Raising a lower bound with T1 and T2 operators, a few at a time: two C–N σ bonds of diaziridine

Diaziridine (CH₄N₂, SMILES C1NN1, with its heavy atoms numbered from the left). Bond lengths in Å: C–N2, C–N3 1.43. We keep 4 electrons in 4 localized RHF/6-31G orbitals, and freeze the other 20. Filled in the mean field: 1 = σ(C–N2), 2 = σ(C–N3). Empty: 3 = σ*(C–N2), 4 = σ*(C–N3).

Let a_p and b_p remove an up and a down electron from orbital p, and E_pq = a_p†a_q + b_p†b_q. Then H = Σ h_pq E_pq + ½ Σ (pq|rs) (E_pq E_rs − δ_qr E_ps) is defined by these rounded integrals, with h_pq = h_qp and (pq|rs) = (qp|rs) = (rs|pq). Any others are set to zero. That can drop small repulsion integrals, apart from their mean field, which we add to h. With that and the rounding, this H is only a model of the active space. Energies are in millihartree.
h11 = −2307, h22 = −2307, h33 = −1430, h44 = −1430, h12 = −229, h13 = −63, h14 = −67, h23 = −67, h24 = −63, h34 = 9
(11|11) = 702, (11|22) = 412, (11|33) = 643, (11|44) = 432, (22|22) = 702, (22|33) = 432, (22|44) = 643, (33|33) = 639, (33|44) = 457, (44|44) = 639
(12|12) = 13, (13|13) = 170, (14|14) = 15, (23|23) = 15, (24|24) = 170, (34|34) = 20
(11|12) = 23, (11|13) = −46, (11|14) = 32, (11|23) = 15, (11|24) = 60, (11|34) = 23, (22|12) = 23, (22|13) = 60, (22|14) = 15, (22|23) = 32, (22|24) = −46, (22|34) = 23, (33|12) = 18, (33|13) = −19, (33|14) = 24, (33|23) = 13, (33|24) = 77, (33|34) = 22, (44|12) = 18, (44|13) = 77, (44|14) = 13, (44|23) = 24, (44|24) = −19, (44|34) = 22
(12|13) = −6, (12|14) = 12, (12|23) = 12, (12|24) = −6, (12|34) = 14, (13|14) = −4, (13|24) = 52, (13|34) = 5, (14|23) = 12, (14|34) = 16, (23|24) = −4, (23|34) = 16, (24|34) = 5

E₀ is the lowest energy of this finite-basis H for 4 electrons with total spin 0. ⟨H⟩ is linear in the moments γ_pq = ⟨E_pq⟩ and Γ(pq|rs) = ⟨E_pq E_rs⟩ − δ_qr γ_ps, the spin-free one- and two-electron reduced density matrices (RDMs). As H is real, we can take the state to be real, with γ_pq = γ_qp and Γ(pq|rs) = Γ(rs|pq) = Γ(qp|sr). Minimizing ⟨H⟩ over all values of the moments that meet a chosen set of necessary conditions is a semidefinite program, and gives a lower bound (the variational 2-RDM method, or bootstrap).

Our operators are the excitations E_pq, the triplet excitations M_pq = √6 b_p†a_q, the singlet pairs S_pq = b_q a_p + b_p a_q, the triplet pairs T_pq = √6 a_q a_p, the hole pairs S† and T†, and c_p = √2 a_p and c†. The square roots only clear fractions. Averaging a state over all directions of its spin leaves γ and Γ unchanged, so we always do so, for trial states too. Then γ and Γ determine the averages of our operators' products, through ⟨a_p†a_q⟩ = γ_pq/2, ⟨a_p†b_r†b_s a_q⟩ = [2Γ(pq|rs) + Γ(ps|rq)]/6 and ⟨a_p†a_r†a_s a_q⟩ = [Γ(pq|rs) − Γ(ps|rq)]/6, and the same with a and b exchanged.

The N-representability conditions that we impose are:
- Sum rules, two for the number of electrons and one for the total spin: Σ γ_pp = 4, Σ_r Γ(pq|rr) = 3γ_pq and Σ_r Γ(pr|rq) = 0.
- The square O†O has ⟨O†O⟩ ≥ 0 for every real combination O of the operators in a chosen basis, so that their moment matrix ⟨A†B⟩ is positive semidefinite. It has a block for each type of operator, and the constant 1 counts as type E. Complete blocks give the P (S, T), Q (S†, T†) and G (E, M) conditions.

For a cubic operator O, the three-body terms cancel in the anticommutator {O†, O} = O†O + OO†, which we take as its square. So ⟨{O†, O}⟩ ≥ 0 is one more condition on the same moments (Erdahl). Cubic operators in the basis get blocks of their own, with entries ⟨{A†, B}⟩. The blocks Ec and Ma hold the products E_pq c_r (spin 1/2) and M_pq a_r (spin 3/2), and if complete they give the T2 condition. Sc and Ta hold S_pq c_r (spin 1/2) and T_pq a_r (spin 3/2), and give T1. Not all are independent, as S_pq c_r + S_qr c_p + S_rp c_q = 0. As in the T2′ condition, block Ec can also take linear operators L′ and L″, through ⟨(O + L′)†(O + L′) + (O + L″)(O + L″)†⟩ ≥ 0.

This H is small enough to diagonalize, so we do that first. To make a trial state, we take the main kets of the exact lowest state, and optimize and round their amplitudes. This trial state, which we don't normalize, gives an upper bound. In its kets, pq creates the singlet pair a_p†b_q† + a_q†b_p†, and pp creates a_p†b_p†.
ψ = 1000|11 22⟩ − 97|11 44⟩ − 97|22 33⟩ + 14|12 34⟩ − 13|13 24⟩ − 12|12 33⟩ − 12|12 44⟩ + 10|11 34⟩ + 10|22 34⟩ + 10|33 44⟩ − 8|11 33⟩ − 8|22 44⟩ + 3|11 24⟩ + 3|13 22⟩
Its energy is U ≈ −6239.309, and its correlation energy, counted from its first ket, is 37. The orbitals hold 1.98, 1.98, 0.02 and 0.02 electrons. By the gap we mean U minus the lower bound, and by a gain or loss a rise or fall of the lower bound. We also use E₀ to judge our progress and decide when to stop.

We start with every linear and quadratic operator in the basis. The bound is then −6240.446.

At each step we look for single operators or small groups that would rule out the current minimizer, and shortlist them, mainly by cheap estimates that use ψ. We try each candidate by solving again, and keep the one that raises the bound most per operator. Those that we show or work through are picked afterwards: the winner, and a sample that favours large gains and violations. Choices are made before rounding, and ties or very near ties are broken arbitrarily. Gains, losses and computed bounds follow from the rounded gaps, so a very small gain or loss shows as zero. Moments, matrix entries, weights and other diagnostics are each rounded from unrounded values, so they can disagree in the last digits, or show as zero when small. Numbers are computed in floating point unless they are called proved. Proved bounds are rounded outwards, and the windows between them come from the printed numbers, as do percentages. By the minimizer we mean the optimal moments, taken near their analytic centre if they aren't unique.

The dual solution is a certificate: it writes ⟨H⟩ as the bound plus nonnegative terms, such as weighted squares. A term's slack is its value in ψ, so the slacks add up to the gap and show where the bound, or ψ, falls short. In a tight certificate, an operator's square can therefore have a large weight only if the operator nearly annihilates ψ. A certificate's split into squares isn't unique, so squares that we quote in different places can come from different splits. If a square averages to −v at the minimizer, forcing it up to zero should raise the bound by about kv²/2, where k is its stiffness. A new operator often gains more than that, since it allows other squares too. One extra solve gives the stiffness of every square: 1/k = gᵀ(∇²Φ)⁻¹g, where g is the gradient of that average with respect to the independent moments, and Φ = −μ Σ log det is the interior-point solver's barrier, summed over the blocks and scalar inequalities, at the central path's point with μ = gap/200.

Step 1. The gap is 1.137. We try 23 candidates, and show 9.
Slack in each block or other part of the certificate, leaving out any that rounds to zero: E 0.76, M 0.29, S 0.05, S† 0.02, T 0.01, T† 0.01.
(a) The minimizer has Γ(14|32) = −0.0004 (0.0005 in ψ; coefficient 24 in ⟨H⟩, counting every term with this moment) and Γ(44|44) = 0.0207 (0.0193 in ψ). For A = M11a3, B = M12a4, C = M43a4 and D = M21a4,
⟨{A†, A}⟩ = 3γ11 − 3Γ(11|11) − Γ(11|33) − 2Γ(13|31) = 0.0027
⟨{A†, B}⟩ = Γ(12|34) − Γ(14|32) = −0.0019, ⟨{B†, B}⟩ = 3γ11 − 2Γ(11|22) − 2Γ(11|44) − Γ(12|21) − Γ(14|41) + Γ(22|44) − Γ(24|42) = 0.0012
⟨{A†, C}⟩ = Γ(11|44) + 2Γ(14|41) = −0.0033, ⟨{B†, C}⟩ = −Γ(12|34) − 2Γ(14|32) = 0.0031, ⟨{C†, C}⟩ = 3γ44 − Γ(33|44) − 2Γ(34|43) − 3Γ(44|44) = 0.0002
⟨{A†, D}⟩ = −2Γ(12|43) − Γ(13|42) = 0.022, ⟨{B†, D}⟩ = −3Γ(12|12) = −0.016, ⟨{C†, D}⟩ = −Γ(12|43) − 2Γ(13|42) = −0.012, ⟨{D†, D}⟩ = 3γ22 − 2Γ(11|22) + Γ(11|44) − Γ(12|21) − Γ(14|41) − 2Γ(22|44) − Γ(24|42) = 0.11
So O = A − B + 0.9C − 0.2D has ⟨{O†, O}⟩ = −0.010, against 0.0057 in ψ.
Adding M11a3, M12a4, M21a4 and M43a4 would give the enlarged matrix the lowest eigenvalue −0.0035, whose eigenvector's square has stiffness 33000, which suggests a gain of 0.20. They gain 0.320.
(b) The minimizer has Γ(22|33) = 0.0377 (0.0399 in ψ). For A = S23c4,
⟨{A†, A}⟩ = 4 − 2γ22 − 2γ33 − 2γ44 + 2Γ(22|33) + Γ(22|44) + 2Γ(23|32) + Γ(33|44) = −0.0016
So O = A has ⟨{O†, O}⟩ = −0.0016, against 0.00041 in ψ.
Adding S23c4 would give eigenvalue −0.0016 and stiffness 53000, so we expect 0.068. It gains 0.020.
(c) The minimizer has Γ(11|33) = 0.0025 (0.0034 in ψ). For A = E23c1,
⟨{A†, A}⟩ = 2γ22 − Γ(11|22) + Γ(11|33) + 2Γ(23|32) = −0.00042
So O = A has ⟨{O†, O}⟩ = −0.00042, against 0.0019 in ψ.
Adding E23c1 would give eigenvalue −0.00042 and stiffness 49000, so we expect 0.004. It gains 0.001.
Gains from other candidates: M11a2 and M42a4 → 0.020; M31a3 and M42a3 → 0.129; M31a4, M32a3 and M42a4 → 0.220; S13c4 and S33c2 → 0.128; S14c2 → 0.016; S14c3 → 0.020.
We keep M11a3, M12a4, M21a4 and M43a4. Since M21a4 takes an electron from the nearly empty σ*(C–N3), and its adjoint puts an electron into the nearly full σ(C–N2), both nearly annihilate ψ, and its square averages to only 0.11 there. The new certificate has M21a4 in the square of M43a4 − M11a3 + 0.45 M12a4 + 0.37 M21a4, with weight 111.

Step 2. The gap is 0.817. We try 29 candidates, and show 11.
(a) The minimizer has Γ(44|44) = 0.0203 (0.0193 in ψ) and Γ(33|44) = 0.0046 (0.0029 in ψ). For A = M43a4, B = M12a4 and C = M32a3,
⟨{A†, A}⟩ = 3γ44 − Γ(33|44) − 2Γ(34|43) − 3Γ(44|44) = 0.00178
⟨{A†, B}⟩ = −Γ(12|34) − 2Γ(14|32) = 0.00190, ⟨{B†, B}⟩ = 3γ11 − 2Γ(11|22) − 2Γ(11|44) − Γ(12|21) − Γ(14|41) + Γ(22|44) − Γ(24|42) = 0.00202
⟨{A†, C}⟩ = Γ(23|44) + 2Γ(24|43) = 0.0012, ⟨{B†, C}⟩ = −2Γ(13|34) − Γ(14|33) = −0.0008, ⟨{C†, C}⟩ = 3γ33 − Γ(22|33) − 2Γ(23|32) − 3Γ(33|33) = 0.009
So O = A − 0.9B − 0.2C has ⟨{O†, O}⟩ = −0.00041, against 0.0017 in ψ.
Adding M32a3 would give eigenvalue −0.00023 and stiffness 250000, so we expect 0.007. It gains 0.021.
(b) The minimizer has γ44 = 0.0226 (0.0218 in ψ) and γ33 = 0.0224 (0.0218 in ψ). For A = S13c4 and B = S33c2,
⟨{A†, A}⟩ = 4 − 2γ11 − 2γ33 − 2γ44 + 2Γ(11|33) + Γ(11|44) + 2Γ(13|31) + Γ(33|44) = 0.0060
⟨{A†, B}⟩ = 2Γ(13|42) = 0.0321, ⟨{B†, B}⟩ = 8 − 4γ22 − 8γ33 + 4Γ(22|33) + 4Γ(33|33) = 0.149
So O = A − 0.2B has ⟨{O†, O}⟩ = −0.00088, against 0.00016 in ψ.
Adding S13c4 and S33c2 would give eigenvalue −0.00084 and stiffness 300000, so we expect 0.11. They gain 0.080, though neither helps alone.
(c) The minimizer has Γ(12|43) = −0.0180 (−0.0165 in ψ; coefficient 28 in ⟨H⟩). For A = M11a3, B = M21a4 and C = M31a2,
⟨{A†, A}⟩ = 3γ11 − 3Γ(11|11) − Γ(11|33) − 2Γ(13|31) = 0.00366
⟨{A†, B}⟩ = −2Γ(12|43) − Γ(13|42) = 0.0201, ⟨{B†, B}⟩ = 3γ22 − 2Γ(11|22) + Γ(11|44) − Γ(12|21) − Γ(14|41) − 2Γ(22|44) − Γ(24|42) = 0.110
⟨{A†, C}⟩ = −3Γ(13|23) = −0.078, ⟨{B†, C}⟩ = −3Γ(23|24) = −0.07, ⟨{C†, C}⟩ = 3γ33 + Γ(11|22) − 2Γ(11|33) − Γ(12|21) − Γ(13|31) − 2Γ(22|33) − Γ(23|32) = 5.87
So O = A − 0.2B + 0.01C has ⟨{O†, O}⟩ = −0.00067, against 0.00094 in ψ.
Adding M31a2 would give eigenvalue −0.0013 and stiffness 220000, so we expect 0.19. It gains 0.162.
Gains from other candidates: M23a4 → 0.046; M32a4 → 0.019; M41a2 → 0.013; M41a3 → 0.004; M42a3 → 0.012; S14c3 and S22c1 → 0.065; S23c1 → 0.007; S23c1, S33c2 and S34c1 → 0.107.
We keep M31a2, which takes two electrons from σ(C–N2) and σ(C–N3) and puts one into σ*(C–N2).

Step 3. The gap is 0.655. We try 28 candidates, and show 8.
Slack by part: E 0.22, M 0.14, S 0.03, S† 0.02, Ma 0.25.
Terms with most slack, taking at most one from each block: the square of M11a3 − 0.94 M12a4 − 0.32 M21a4 − 0.29 M43a4 + … with weight 99 has 0.24; the square of E22 + E44 + 0.72 E13 − 2 + … with weight 214 has 0.10.
(a) The minimizer has Γ(11|12) = 0.0045 (0.0033 in ψ; coefficient 46 in ⟨H⟩) and Γ(12|43) = −0.0176 (−0.0165 in ψ; coefficient 28 in ⟨H⟩). For A = M11a3, B = M21a4, C = M12a3 and D = M31a2,
⟨{A†, A}⟩ = 3γ11 − 3Γ(11|11) − Γ(11|33) − 2Γ(13|31) = 0.00376
⟨{A†, B}⟩ = −2Γ(12|43) − Γ(13|42) = 0.0191, ⟨{B†, B}⟩ = 3γ22 − 2Γ(11|22) + Γ(11|44) − Γ(12|21) − Γ(14|41) − 2Γ(22|44) − Γ(24|42) = 0.110
⟨{A†, C}⟩ = −3Γ(11|12) + Γ(12|33) − Γ(13|32) = −0.0033, ⟨{B†, C}⟩ = 0, ⟨{C†, C}⟩ = 3γ11 − 2Γ(11|22) − 2Γ(11|33) − Γ(12|21) − Γ(13|31) + Γ(22|33) − Γ(23|32) = 0.110
⟨{A†, D}⟩ = −3Γ(13|23) = −0.064, ⟨{B†, D}⟩ = −3Γ(23|24) = −0.080, ⟨{C†, D}⟩ = 3Γ(13|13) = −0.58, ⟨{D†, D}⟩ = 3γ33 + Γ(11|22) − 2Γ(11|33) − Γ(12|21) − Γ(13|31) − 2Γ(22|33) − Γ(23|32) = 5.87
So O = A − 0.2B + 0.15C + 0.02D has ⟨{O†, O}⟩ = −0.0010, against 0.00060 in ψ.
Adding M12a3 would give eigenvalue −0.0021 and stiffness 150000, so we expect 0.33. It gains 0.331.
(b) The minimizer has γ44 = 0.0229 (0.0218 in ψ) and Γ(14|41) = −0.0215 (−0.0210 in ψ; coefficient 15 in ⟨H⟩). For A = S14c3 and B = S22c1,
⟨{A†, A}⟩ = 4 − 2γ11 − 2γ33 − 2γ44 + Γ(11|33) + 2Γ(11|44) + 2Γ(14|41) + Γ(33|44) = −0.00016
⟨{A†, B}⟩ = −2Γ(23|24) = −0.053, ⟨{B†, B}⟩ = 8 − 4γ11 − 8γ22 + 4Γ(11|22) + 4Γ(22|22) = 7.83
So O = A + 0.01B has ⟨{O†, O}⟩ = −0.00044, against 0.00042 in ψ.
Adding S14c3 and S22c1 would give eigenvalue −0.00052 and stiffness 390000, so we expect 0.053. They gain 0.055, and separately they gain 0.005 and 0.000.
Gains from other candidates: M11a2 → 0.012; M11a4 → 0.161; M21a2 → 0.005; M21a3 → 0.061; M42a4 → 0.007; S23c1 → 0.002.
We keep M12a3, which takes two electrons from σ(C–N3) and σ*(C–N2) and puts one into σ(C–N2). Since M12a3 takes an electron from the nearly empty σ*(C–N2), and its adjoint puts an electron into the nearly full σ(C–N3), both nearly annihilate ψ, and its square averages to only 0.11 there. The new certificate has M12a3 in the square of M11a3 − 0.73 M12a4 − 0.23 M21a4 + 0.15 M12a3 + …, with weight 151.

Step 4. The gap is 0.324. We try 26 candidates, and show 8.
Terms with most slack: the square of E13 + 0.67 E24 + 0.14 E14 + 0.12 E23 + … with weight 337 has 0.08; the square of M24 − 0.43 M13 + 0.24 M22 − 0.24 M23 + … with weight 62 has 0.028; the square of M12a4 − 0.91 M11a3 + 0.63 M43a4 + 0.33 M21a4 + … with weight 108 has 0.023.
(a) The minimizer has Γ(33|44) = 0.0054 (0.0029 in ψ) and Γ(23|43) = −0.0011 (0.0000 in ψ; coefficient 32 in ⟨H⟩). For A = M43a4, B = M32a4 and C = M21a4,
⟨{A†, A}⟩ = 3γ44 − Γ(33|44) − 2Γ(34|43) − 3Γ(44|44) = 0.0022
⟨{A†, B}⟩ = −3Γ(23|43) = 0.0032, ⟨{B†, B}⟩ = 3γ33 − 2Γ(22|33) + Γ(22|44) − Γ(23|32) − Γ(24|42) − 2Γ(33|44) − Γ(34|43) = 0.0031
⟨{A†, C}⟩ = −Γ(12|43) − 2Γ(13|42) = −0.015, ⟨{B†, C}⟩ = −3Γ(12|32) = 0.000, ⟨{C†, C}⟩ = 3γ22 − 2Γ(11|22) + Γ(11|44) − Γ(12|21) − Γ(14|41) − 2Γ(22|44) − Γ(24|42) = 0.11
So O = A − 0.6B + 0.1C has ⟨{O†, O}⟩ = −0.0024, against 0.00091 in ψ.
Adding M32a4 would give eigenvalue −0.0022 and stiffness 21000, so we expect 0.051. It gains 0.034.
(b) The minimizer has Γ(33|44) = 0.0054 (0.0029 in ψ) and Γ(33|33) = 0.0200 (0.0193 in ψ). For A = M33a4 and B = M12a3,
⟨{A†, A}⟩ = 3γ33 − 3Γ(33|33) − Γ(33|44) − 2Γ(34|43) = 0.0007
⟨{A†, B}⟩ = Γ(12|43) + 2Γ(13|42) = 0.0151, ⟨{B†, B}⟩ = 3γ11 − 2Γ(11|22) − 2Γ(11|33) − Γ(12|21) − Γ(13|31) + Γ(22|33) − Γ(23|32) = 0.11
So O = A − 0.1B has ⟨{O†, O}⟩ = −0.0012, against 0.00018 in ψ.
Adding M33a4 would give eigenvalue −0.0020 and stiffness 19000, so we expect 0.038. It gains 0.062.
(c) The minimizer has Γ(22|33) = 0.0380 (0.0399 in ψ) and Γ(11|33) = 0.0029 (0.0034 in ψ). For A = S13c2 and B = S11c4,
⟨{A†, A}⟩ = 4 − 2γ11 − 2γ22 − 2γ33 + Γ(11|22) + 2Γ(11|33) + 2Γ(13|31) + Γ(22|33) = 0.0058
⟨{A†, B}⟩ = 2Γ(13|42) = 0.0315, ⟨{B†, B}⟩ = 8 − 8γ11 − 4γ44 + 4Γ(11|11) + 4Γ(11|44) = 0.142
So O = A − 0.2B has ⟨{O†, O}⟩ = −0.0011, against 0.00030 in ψ.
Adding S11c4 and S13c2 would give eigenvalue −0.0011 and stiffness 56000, so we expect 0.034. They gain 0.041, though neither helps alone.
Gains from other candidates: M11a4 → 0.050; M11a4, M31a3 and M33a4 → 0.124; M32a3 → 0.036; S23c1 → 0.007; S23c4 → 0.006.
We keep M33a4, which takes two electrons from σ*(C–N2) and σ*(C–N3) and puts one into σ*(C–N2).

Step 5. The gap is 0.262. We try 23 candidates, and show 9.
(a) The minimizer has Γ(33|44) = 0.0039 (0.0029 in ψ) and Γ(13|44) = −0.0014 (−0.0002 in ψ; coefficient 154 in ⟨H⟩). For A = M43a4, B = M31a3 and C = M21a4,
⟨{A†, A}⟩ = 3γ44 − Γ(33|44) − 2Γ(34|43) − 3Γ(44|44) = 0.00214
⟨{A†, B}⟩ = Γ(13|44) + 2Γ(14|43) = −0.00148, ⟨{B†, B}⟩ = 3γ33 − Γ(11|33) − 2Γ(13|31) − 3Γ(33|33) = 0.0032
⟨{A†, C}⟩ = −Γ(12|43) − 2Γ(13|42) = −0.0151, ⟨{B†, C}⟩ = −2Γ(23|34) − Γ(24|33) = 0.0013, ⟨{C†, C}⟩ = 3γ22 − 2Γ(11|22) + Γ(11|44) − Γ(12|21) − Γ(14|41) − 2Γ(22|44) − Γ(24|42) = 0.109
So O = A + 0.4B + 0.13C has ⟨{O†, O}⟩ = −0.00048, against 0.00045 in ψ.
Adding M31a3 would give eigenvalue −0.0011 and stiffness 31000, so we expect 0.019. It gains 0.047.
(b) The minimizer has Γ(11|14) = −0.016 (0.000 in ψ; coefficient 64 in ⟨H⟩). For A = M12a4, B = M11a2 and C = M11a3,
⟨{A†, A}⟩ = 3γ11 − 2Γ(11|22) − 2Γ(11|44) − Γ(12|21) − Γ(14|41) + Γ(22|44) − Γ(24|42) = 0.0022
⟨{A†, B}⟩ = 3Γ(11|14) + Γ(12|24) − Γ(14|22) = −0.0024, ⟨{B†, B}⟩ = 3γ11 − 3Γ(11|11) − Γ(11|22) − 2Γ(12|21) = 0.0018
⟨{A†, C}⟩ = Γ(12|34) − Γ(14|32) = −0.0028, ⟨{B†, C}⟩ = −Γ(11|23) − 2Γ(12|31) = 0.0009, ⟨{C†, C}⟩ = 3γ11 − 3Γ(11|11) − Γ(11|33) − 2Γ(13|31) = 0.0037
So O = A + 0.7B + 0.5C has ⟨{O†, O}⟩ = −0.0015, against 0.0011 in ψ.
Adding M11a2 would give eigenvalue −0.0011 and stiffness 28000, so we expect 0.017. It gains 0.037.
Gains from other candidates: M11a4 → 0.023; M22a3, M32a4 and M42a3 → 0.044; M23a4 → 0.021; M32a4 → 0.032; M41a2 → 0.008; M41a3 → 0.030; S22c3, S24c1 and S33c1 → 0.015.
We keep M31a3, which takes two electrons from σ(C–N2) and σ*(C–N2) and puts one into σ*(C–N2).

Step 6. The gap is 0.215. We try 23 candidates, and show 9.
Terms with most slack: the square of E24 + 0.77 E13 − 0.3 E22 + 0.59 + … with weight 253 has 0.08; the square of M11a3 − 0.36 M12a4 − 0.2 M21a4 − 0.16 M43a4 + … with weight 254 has 0.021.
add | lowest eigenvector of the enlarged matrix | eigenvalue −v | eigenvector's square in ψ | k | kv²/2 | gain
M11a4, M21a2, M41a2 | 0.7 M11a4 + 0.5 M21a2 + 0.3 M12a4 − 0.2 M31a3 + … | −0.0017 | 0.00034 | 19000 | 0.027 | 0.057
M11a4, M41a2 | 0.9 M11a4 − 0.3 M33a4 + 0.3 M12a4 + 0.2 M12a3 + … | −0.00068 | 0.00010 | 90000 | 0.021 | 0.041
M21a2 | 0.7 M12a4 − 0.4 M33a4 + 0.4 M21a2 − 0.3 M11a3 + … | −0.00028 | 0.00021 | 72000 | 0.003 | 0.007
M21a2, M22a4, M41a2 | 0.7 M22a4 − 0.5 M21a2 − 0.4 M12a4 + 0.3 M31a3 + … | −0.0013 | 0.00029 | 22000 | 0.019 | 0.057
M23a4 | 0.7 M43a4 − 0.6 M33a4 − 0.2 M11a3 − 0.006 M23a4 + … | −0.00017 | 0.00014 | 320000 | 0.005 | 0.014
M31a4 | 0.7 M12a4 − 0.5 M43a4 − 0.3 M11a3 − 0.022 M31a4 + … | −0.000052 | 0.000093 | 700000 | 0.001 | 0.003
M32a4 | 0.7 M43a4 − 0.6 M32a4 − 0.3 M31a3 − 0.2 M33a4 + … | −0.0012 | 0.00020 | 23000 | 0.017 | 0.015
M41a3 | 0.6 M33a4 − 0.6 M11a3 + 0.4 M41a3 − 0.2 M43a4 + … | −0.00076 | 0.00040 | 28000 | 0.008 | 0.021
S13c4, S33c2 | S13c4 − 0.2 S33c2 | −0.00032 | 0.00014 | 150000 | 0.008 | 0.009
We keep M41a3, which takes two electrons from σ(C–N2) and σ*(C–N2) and puts one into σ*(C–N3).

Step 7. The gap is 0.194. We try 22 candidates, and show 8.
Slack by part: E 0.130, M 0.015, S 0.011, S† 0.014, Ma 0.024.
add | eigenvector | −v | in ψ | k | kv²/2 | gain
M11a4 | 0.8 M33a4 − 0.5 M11a4 − 0.3 M12a3 − 0.2 M11a3 + … | −0.00024 | 0.00015 | 300000 | 0.009 | 0.015
M21a3 | 0.6 M11a3 + 0.5 M21a3 − 0.4 M12a4 − 0.3 M33a4 + … | −0.00033 | 0.00019 | 130000 | 0.007 | 0.021
M22a4 | 0.9 M33a4 + 0.3 M22a4 − 0.2 M11a3 − 0.2 M12a3 + … | −0.00013 | 0.000045 | 1500000 | 0.013 | 0.015
M23a4 | 0.9 M43a4 − 0.2 M33a4 − 0.2 M11a3 − 0.009 M23a4 + … | −0.00023 | 0.00012 | 190000 | 0.005 | 0.015
M32a4 | 0.7 M43a4 − 0.6 M32a4 − 0.3 M31a3 + 0.1 M33a4 + … | −0.0011 | 0.00021 | 24000 | 0.015 | 0.011
M42a3 | 0.7 M11a3 + 0.4 M43a4 + 0.4 M31a3 − 0.05 M42a3 + … | −0.000086 | 0.00014 | 390000 | 0.001 | 0.006
S13c4, S33c1, S33c2 | S13c4 − 0.2 S33c2 + 0.1 S33c1 | −0.00033 | 0.00017 | 140000 | 0.008 | 0.007
S13c4, S33c2 | S13c4 − 0.2 S33c2 | −0.00029 | 0.00014 | 180000 | 0.008 | 0.007
We keep M21a3, which takes two electrons from σ(C–N2) and σ*(C–N2) and puts one into σ(C–N3). The new certificate has M21a3 in the square of M11a3 − 0.57 M33a4 − 0.56 M12a4 + 0.27 M21a3 − 0.18 M21a4 + …, with weight 116, and its cross terms with M21a3 supply 23 of the coefficient 46 of Γ(22|34) in ⟨H⟩.

Step 8. The gap is 0.173. We try 23 candidates, and show 6.
add | eigenvector | −v | in ψ | k | kv²/2 | gain
M23a4 | 0.9 M43a4 + 0.3 M41a3 − 0.3 M11a3 − 0.01 M23a4 + … | −0.00026 | 0.00018 | 140000 | 0.005 | 0.017
M11a4, M21a2, M41a2 | 0.7 M11a4 + 0.5 M21a2 + 0.3 M12a4 − 0.2 M31a3 + … | −0.0010 | 0.00029 | 35000 | 0.018 | 0.051
M32a3 | 0.8 M43a4 + 0.4 M41a3 − 0.3 M32a3 − 0.2 M33a4 + … | −0.00034 | 0.00035 | 35000 | 0.002 | 0.004
M32a4 | 0.7 M43a4 − 0.6 M32a4 − 0.3 M31a3 + 0.1 M21a4 + … | −0.00078 | 0.00018 | 21000 | 0.006 | 0.007
M42a4 | 0.7 M43a4 + 0.5 M42a4 + 0.5 M41a3 − 0.3 M33a4 + … | −0.00060 | 0.00017 | 22000 | 0.004 | 0.006
S13c4, S33c2 | S13c4 − 0.2 S33c2 | −0.00013 | 0.00014 | 160000 | 0.001 | 0.001
We keep M23a4, which takes two electrons from σ*(C–N2) and σ*(C–N3) and puts one into σ(C–N3).

Step 9. The gap is 0.156. We try 22 candidates.
Terms with most slack: the square of E13 + 0.8 E24 + 0.29 E14 + 0.21 E23 + … with weight 261 has 0.075.
As a check, we then solve for each operator not yet in block Ma, with these gains: M11a2 → 0.001; M11a4 → 0.009; M13a4 → 0.012; M21a2 → 0.013; M22a3 → 0.000; M22a4 → 0.009; M31a4 → 0.004; M32a3 → 0.003; M32a4 → 0.006; M41a2 → 0.007; M41a4 → 0.013; M42a3 → 0.028; M42a4 → 0.006.
The best of these is also the best of our candidates. We keep M42a3, which takes two electrons from σ(C–N3) and σ*(C–N2) and puts one into σ*(C–N3).

Step 10. The gap is 0.128. We try 16 candidates, and show 11.
(a) The minimizer has γ13 = 0.0073 (0.0051 in ψ; coefficient −126 in ⟨H⟩) and Γ(24|33) = −0.0011 (−0.0002 in ψ; coefficient 154 in ⟨H⟩). For A = M33a4, B = M41a3, C = M32a3 and D = M12a3,
⟨{A†, A}⟩ = 3γ33 − 3Γ(33|33) − Γ(33|44) − 2Γ(34|43) = 0.002032
⟨{A†, B}⟩ = 3Γ(14|34) = −0.00015, ⟨{B†, B}⟩ = 3γ44 + Γ(11|33) − 2Γ(11|44) − Γ(13|31) − Γ(14|41) − 2Γ(33|44) − Γ(34|43) = 0.0024
⟨{A†, C}⟩ = 2Γ(23|34) + Γ(24|33) = −0.00059, ⟨{B†, C}⟩ = −2Γ(12|34) − Γ(14|32) = 0.00391, ⟨{C†, C}⟩ = 3γ33 − Γ(22|33) − 2Γ(23|32) − 3Γ(33|33) = 0.0094
⟨{A†, D}⟩ = Γ(12|43) + 2Γ(13|42) = 0.01490, ⟨{B†, D}⟩ = −3Γ(12|14) = −0.00016, ⟨{C†, D}⟩ = 3γ13 − Γ(12|23) − 2Γ(13|22) − 3Γ(13|33) = 0.00127, ⟨{D†, D}⟩ = 3γ11 − 2Γ(11|22) − 2Γ(11|33) − Γ(12|21) − Γ(13|31) + Γ(22|33) − Γ(23|32) = 0.1120
So O = A − 0.2B + 0.17C − 0.14D has ⟨{O†, O}⟩ = −0.000053, against 0.000084 in ψ.
Adding M32a3 would give eigenvalue −0.00039 and stiffness 63000, so we expect 0.005. It gains 0.013.
(b) The minimizer has Γ(14|22) = −0.007 (0.000 in ψ; coefficient 30 in ⟨H⟩) and Γ(11|23) = −0.005 (0.000 in ψ; coefficient 30 in ⟨H⟩). For A = M12a4, B = M11a3 and C = M11a2,
⟨{A†, A}⟩ = 3γ11 − 2Γ(11|22) − 2Γ(11|44) − Γ(12|21) − Γ(14|41) + Γ(22|44) − Γ(24|42) = 0.00197
⟨{A†, B}⟩ = Γ(12|34) − Γ(14|32) = −0.002670, ⟨{B†, B}⟩ = 3γ11 − 3Γ(11|11) − Γ(11|33) − 2Γ(13|31) = 0.00375
⟨{A†, C}⟩ = 3Γ(11|14) + Γ(12|24) − Γ(14|22) = −0.00025, ⟨{B†, C}⟩ = −Γ(11|23) − 2Γ(12|31) = 0.00107, ⟨{C†, C}⟩ = 3γ11 − 3Γ(11|11) − Γ(11|22) − 2Γ(12|21) = 0.0020
So O = A + 0.8B − 0.3C has ⟨{O†, O}⟩ = −0.000086, against 0.00031 in ψ.
Adding M11a2 would give eigenvalue −0.00040 and stiffness 42000, so we expect 0.003. It gains 0.008.
Gains from other candidates: M11a4 → 0.007; M13a4 → 0.011; M21a2 → 0.011; M22a4 → 0.007; M31a4 → 0.010; M32a4 → 0.012; M41a4 → 0.011; M42a4 → 0.010; S22c3, S24c1 and S33c1 → 0.001.
We keep M32a3, which takes two electrons from σ(C–N3) and σ*(C–N2) and puts one into σ*(C–N2). The new certificate has M32a3 in the square of M12a4 + 0.7 M41a3 − 0.23 M33a4 − 0.22 M32a3 − 0.08 M42a3 + …, with weight 87, and its cross terms with M32a3 supply 9.3 of the coefficient 18 of γ34 in ⟨H⟩.

Step 11. The gap is 0.115. We try 20 candidates, and show 10.
Terms with most slack: the square of E13 + 0.47 E24 + 0.3 E14 + 0.24 E23 + … with weight 347 has 0.055; the square of S22† − 0.49 S11† − 0.42 S12† + 0.1 S44† + … with weight 147 has 0.013.
(a) For A = M32a3, B = M31a4, C = M42a3 and D = M23a4,
⟨{A†, A}⟩ = 3γ33 − Γ(22|33) − 2Γ(23|32) − 3Γ(33|33) = 0.00933
⟨{A†, B}⟩ = Γ(12|43) − Γ(13|42) = −0.03168, ⟨{B†, B}⟩ = 3γ33 − 2Γ(11|33) + Γ(11|44) − Γ(13|31) − Γ(14|41) − 2Γ(33|44) − Γ(34|43) = 0.1123
⟨{A†, C}⟩ = 3γ34 − 2Γ(22|34) − Γ(23|42) − 3Γ(33|34) = 0.00011, ⟨{B†, C}⟩ = 0, ⟨{C†, C}⟩ = 3γ44 + Γ(22|33) − 2Γ(22|44) − Γ(23|32) − Γ(24|42) − 2Γ(33|44) − Γ(34|43) = 0.112
⟨{A†, D}⟩ = 3Γ(23|24) = 0.0575, ⟨{B†, D}⟩ = −3Γ(13|23) = −0.067, ⟨{C†, D}⟩ = 3Γ(24|24) = −0.573, ⟨{D†, D}⟩ = 3γ22 − 2Γ(22|33) − 2Γ(22|44) − Γ(23|32) − Γ(24|42) + Γ(33|44) − Γ(34|43) = 5.87
So O = A + 0.27B − 0.07C − 0.014D has ⟨{O†, O}⟩ = −0.00013, against 0.000046 in ψ.
Adding M31a4 would give eigenvalue −0.00054 and stiffness 66000, so we expect 0.010. It gains 0.020.
(b) The minimizer has Γ(23|43) = −0.00035 (−0.00005 in ψ; coefficient 32 in ⟨H⟩). For A = S24c1, B = S33c1 and C = S22c3,
⟨{A†, A}⟩ = 4 − 2γ11 − 2γ22 − 2γ44 + Γ(11|22) + Γ(11|44) + 2Γ(22|44) + 2Γ(24|42) = 0.00679
⟨{A†, B}⟩ = 4Γ(23|43) = −0.00141, ⟨{B†, B}⟩ = 8 − 4γ11 − 8γ33 + 4Γ(11|33) + 4Γ(33|33) = 0.0031
⟨{A†, C}⟩ = 2Γ(13|42) = 0.0311, ⟨{B†, C}⟩ = −4Γ(12|32) = 0.0001, ⟨{C†, C}⟩ = 8 − 8γ22 − 4γ33 + 4Γ(22|22) + 4Γ(22|33) = 0.149
So O = A + 0.4B − 0.2C has ⟨{O†, O}⟩ = −0.00034, against 0.00070 in ψ.
Adding S22c3, S24c1 and S33c1 would give eigenvalue −0.00029 and stiffness 25000, so we expect 0.001. They gain 0.001.
Gains from other candidates: M11a2 → 0.006; M13a4, M22a3 and M32a4 → 0.023; M22a4 → 0.003; M32a4 → 0.009; M41a2 → 0.005; M41a4 → 0.014; S13c4, S14c2 and S33c2 → 0.000; S13c4, S22c4 and S33c2 → 0.000.
We keep M31a4, which takes two electrons from σ(C–N2) and σ*(C–N3) and puts one into σ*(C–N2). The new certificate has M31a4 in the square of M32a3 + 0.29 M31a4 − 0.24 M12a4 + 0.1 M31a3 + …, with weight 100, and its cross terms with M31a4 supply −5.8 of the coefficient −8 of Γ(13|41) in ⟨H⟩.

Step 12. The gap is 0.095. We try 17 candidates, and show 9.
Slack by part: E 0.045, M 0.010, S 0.008, S† 0.011, Ma 0.021.
add | eigenvector | −v | in ψ | k | kv²/2 | gain
M11a2 | 0.7 M11a2 − 0.5 M43a4 + 0.4 M11a3 + 0.2 M33a4 + … | −0.000095 | 0.000012 | 300000 | 0.001 | 0.006
M13a4 | 0.6 M31a3 − 0.4 M43a4 + 0.4 M11a3 − 0.014 M13a4 + … | −0.00012 | 0.000017 | 1000000 | 0.007 | 0.010
M21a2 | 0.6 M21a2 − 0.6 M11a3 − 0.4 M12a4 − 0.3 M33a4 + … | −0.000094 | 0.000011 | 290000 | 0.001 | 0.009
M21a2, M41a2 | 0.6 M21a3 + 0.5 M21a2 − 0.4 M11a3 − 0.3 M32a3 + … | −0.00024 | 0.000013 | 120000 | 0.003 | 0.019
M22a3, M32a4 | 0.5 M22a3 − 0.5 M32a4 − 0.5 M31a3 + 0.4 M43a4 + … | −0.00023 | 0.000034 | 42000 | 0.001 | 0.005
M32a4 | 0.6 M43a4 − 0.5 M32a4 − 0.5 M31a3 − 0.2 M11a3 + … | −0.00015 | 0.000024 | 88000 | 0.001 | 0.005
M41a2 | 0.7 M21a3 − 0.4 M32a3 − 0.4 M41a3 + 0.015 M41a2 + … | −0.00016 | 0.000004 | 780000 | 0.010 | 0.009
M41a4 | 0.5 M11a3 + 0.5 M41a4 + 0.4 M33a4 + 0.4 M12a4 + … | −0.000081 | 0.0000053 | 470000 | 0.002 | 0.009
M42a4 | 0.7 M42a4 − 0.5 M43a4 + 0.4 M11a3 + 0.2 M33a4 + … | −0.000080 | 0.000010 | 360000 | 0.001 | 0.006
We keep M13a4, which takes two electrons from σ*(C–N2) and σ*(C–N3) and puts one into σ(C–N2).

With 15 operators added, the bound is −6239.394 and the gap is 0.085. We stop here, because little is left to gain in this way.

To judge what completing one block would gain, we can add up kv²/2 over the negative eigenvectors that it would have at the last minimizer:
block | lowest eigenvalue | Σ kv²/2 | gain
Ec | −0.00089 | 0.043 | 0.067
Ma | −0.00037 | 0.012 | 0.024
Sc | −0.00039 | 0.012 | 0.024
Ta | 0 | 0 | 0.000
Completing every cubic block would leave a gap of 0.018.

Call an orbital full if it holds over 1.5 electrons in ψ, empty if under 0.5, and otherwise half-full. This is what the bound loses when a whole class of operators is taken out of the basis, leaving aside the constant and any linear operators:
block | takes electrons from | puts them into | operators | loss
Ma | empty, full | full | 5 | 0.427
Ma | empty, empty | full | 2 | 0.047
Ma | full, full | empty | 1 | 0.039
Ma | empty, full | empty | 5 | 0.118
Ma | empty, empty | empty | 2 | 0.151

The sum-of-squares certificate for the conditions that we chose, rounded to rational numbers and verified in exact arithmetic, proves E₀ ≥ −6239.395. These are some of its main squares:
weight | operator | slack
185 | E24 + 0.92 E13 + 0.48 E23 + 0.28 E14 + … | 0.043
206 | M43a4 − 0.34 M12a4 − 0.25 M11a3 − 0.18 M33a4 + … | 0.006
183 | M11a3 + 0.3 M12a4 + 0.27 M31a3 − 0.12 M21a4 + … | 0.002
171 | M32a3 + 0.33 M41a3 + 0.27 M31a4 − 0.23 M31a3 + … | 0.003
74 | M41a3 + 0.15 M12a4 − 0.14 M21a3 − 0.12 M42a3 + … | 0.002
50 | M33a4 + 0.75 M12a4 − 0.62 M31a3 − 0.22 M21a3 + … | 0.001

With the trial state, we have proved −6239.395 ≤ E₀ ≤ −6239.309, a window of 0.086, or 0.23% of ψ's correlation energy. Our earlier diagonalization gave E₀ ≈ −6239.327, so the lower bound is off by 0.068 and the upper by 0.018.